Two-dimensional H₂⁺ at a bond length of 1.5: finding a lower bound with a short, complete proof

An electron moves in the xz plane around two fixed nuclei on the z axis: A, of charge 1, at z = −0.75, and B, of charge 1, at z = 0.75. Its distances are a from A and b from B. E is the ground-state energy. In atomic units, without the constant Coulomb energy between A and B,
  H = −∇²/2 + V, with V = −1/a − 1/b.
A large variational calculation gives E ≈ −2.94856 (computed), and the continuum starts at 0. The task is to prove a lower bound without a basis set.

Use the elliptic coordinates λ = 2(a + b)/3 and μ = 2(a − b)/3, and let p = λ² − μ², so that λ ≥ 1, −1 ≤ μ ≤ 1 and V = −8λ/(3p). The lowest state is unique and has no nodes, so it is a function of λ and μ that is even in μ. With Δ = ∇²,
  |∇λ|² = 16(λ² − 1)/(9p), |∇μ|² = 16(1 − μ²)/(9p), ∇λ·∇μ = 0, Δλ = 16λ/(9p), Δμ = −16μ/(9p).

The local energy of φ = exp(−S) is
  W = Hφ/φ = V + ΔS/2 − |∇S|²/2.
For any state ψ of this form, integration by parts gives ⟨ψ|H − W|ψ⟩ = ∫|∇ψ − ψ∇φ/φ|²/2 ≥ 0, so E ≥ inf W (Barta's inequality). Here S must be finite inside the region. It may have cusps, but no kink across a line, which would add a delta function to W. To be checked by hand, the proof must be short, so allow at most 15 terms in the numerator of W minus a constant, as one fraction in λ and μ. Limits are for ε → 0⁺. Proved bounds are rounded outwards.

A beam search adds simple terms to S one at a time, within that limit, with constants sized from the variational calculation. At each step it keeps up to three forms of S, judged by their gap to the computed E and the length of the numerator, and in all it tries about 60. The steps below retrace the start of the winning form, and show in hindsight that all but the last fall short of the final bound. Each new term is compared with others that are picked afterwards, from those that do clearly worse, or from the best few of those that are too long for the search.

Start with S = αλ, for which
  W = −8α²(λ² − 1)/(9p) + 8(α − 3)λ/(9p).
A search over simple configurations finds a few that bound inf W from above.
  At λ = 1, μ = 1 − ε (at B), εW tends to C₁ = 4α/9 − 4/3, which must not be negative.
  At λ = 1/ε + 1, μ = 0 (far away, in the midplane), W tends to W₁ = −8α²/9.
So inf W ≤ W₁ + 9C₁ = −8α²/9 + 4α − 12 = −15/2 − (4α − 9)²/18. Whatever the coefficients, that is at most −7.5.

Some candidates for a term βf, with all the coefficients optimized (computed):
  f | terms in the numerator | best β | inf W
  μ² | 5 | −0.68 | −3.2
  ln(λ² + μ²) | 14 | no gain (meaning under about 1% of what is left to gain)
  ln(1 + λ + μ) + ln(1 + λ − μ) | 16 | 2.9 | −4.7
  μ⁶ | 8 | −0.18 | −4.7
  λμ² | 8 | −0.86 | −4.5
The winning form has f = μ², for which Δf = 32(1 − 2μ²)/(9p), so that S = αλ + βμ² and
  W = 16β(1 − μ²)/(9p) − 8α²(λ² − 1)/(9p) + 8(α − 3)λ/(9p) − 16βμ²/(9p) − 32β²μ²(1 − μ²)/(9p).
A search over simple configurations finds a few that bound inf W from above.
  At λ = 1, μ = 0.75 (between A and B, 0.19 from B), W is W₁ = −2β² + 128α/63 − 32β/63 − 128/21.
  At λ = 1.4, μ = 1 (on the axis, 0.30 from B), W is W₂ = −8α²/9 + 35α/27 − 50β/27 − 35/9.
So inf W ≤ W₁/2 + W₂/2 = −4α²/9 − β² + 629α/378 − 223β/189 − 629/126, which is concave. Whatever the coefficients, that is at most −3.08.

Some candidates for a term γf, with all the coefficients optimized (computed):
  f | terms in the numerator | best γ | inf W
  μ²/(1 + μ²) | 17 | −0.49 | −3.045
  λ² | 7 | no gain
  ln(2 + μ) + ln(2 − μ) | 11 | −2.4 | −3.058
  1/λ² | 10 | 0.015 | −3.227
  ln(λ² + μ²) | 17 | −0.13 | −3.196
Another candidate within the limit, ln(1 + μ²), does better at this step. But the winning form has f = ln(2 + μ) + ln(2 − μ), for which Δf = 32(7μ² − 4)/(9(λ² − μ²)(μ² − 4)²), so that S = αλ + βμ² + γ(ln(2 + μ) + ln(2 − μ)).
The winning form has one more term, μ⁶, which raises inf W to about −2.983 (computed). But no short proof is found beyond this step, so stop here.
This step's optimum has α ≈ 1.70, β ≈ −1.44 and γ ≈ −2.35. To leave room to round the coefficients, aim for E ≥ −3.07. The best bound proved along the way is E ≥ −3, with S = 67λ/40 − 25μ²/8 − 339(ln(2 + μ) + ln(2 − μ))/40 − μ⁶/8, but its proof is not short enough to check by hand.

Round the coefficients to fractions one at a time, optimizing the rest again. Repeat with larger denominators, and keep the shortest proof found. With S = 1.7λ − 1.44μ² − 2.34(ln(2 + μ) + ln(2 − μ)),
  p(V + 3.07) = 307λ²/100 − 8λ/3 − 307μ²/100
  pΔS/2 = 68λ/45 − 64(1 − μ²)/25 + 64μ²/25 + 52μ/(25(2 + μ)) + 52(1 − μ²)/(25(2 + μ)²) − 52μ/(25(2 − μ)) + 52(1 − μ²)/(25(2 − μ)²)
  p|∇S|²/2 = 578(λ² − 1)/225 + 8(1 − μ²)(−2.88μ − 2.34/(2 + μ) + 2.34/(2 − μ))²/9
The variables separate, as p(W + 3.07) = F + G with
  F = 578/225 − 52λ/45 + 451λ²/900
  G = −64(1 − μ²)/25 − 51μ²/100 + 52μ/(25(2 + μ)) + 52(1 − μ²)/(25(2 + μ)²) − 52μ/(25(2 − μ)) + 52(1 − μ²)/(25(2 − μ)²) − 8(1 − μ²)(−2.88μ − 2.34/(2 + μ) + 2.34/(2 − μ))²/9
Numerically, F is lowest near λ = 1.15, at 1.9027, and G near μ = 1.00, at −1.8967. As p > 0, it is enough to prove F ≥ 1.9 and G ≥ −1.9.
Clearing the denominators of F,
  N = 900(F − 1.9) = 602 − 1040λ + 451λ²
Put λ = 1 + v, with v ≥ 0. Then
  N = 13 − 138v + 451v²
Rounding each coefficient down gives N ≥ Q, where
  Q = 13 − 140v + 450v²
    Its terms come closest to cancelling near v = 0.17, so try simple squares, including some that are small there, and choose among them by linear programming:
    = 12(1 − 6v)² + 1 + 4v + 18v²
Clearing the denominators of G,
  M = 2500(1.9 + G)(4 − μ²)² = 15200 − 81568μ² + 148870μ⁴ − 100859μ⁶ + 18432μ⁸
Using the symmetry, take 0 ≤ μ ≤ 1. Then
  M = 6(1 − 3μ² + 2μ⁴)²(1023 + 95μ²) + 9062(1 − 2μ²)²(1 − μ²) + 120μ⁶(1 − μ²)(13 + 19μ²) + 75μ⁶
In the final forms, every term is a product of squares and of factors that are nonnegative in the allowed ranges, so W ≥ −3.07 everywhere, and E ≥ −3.07.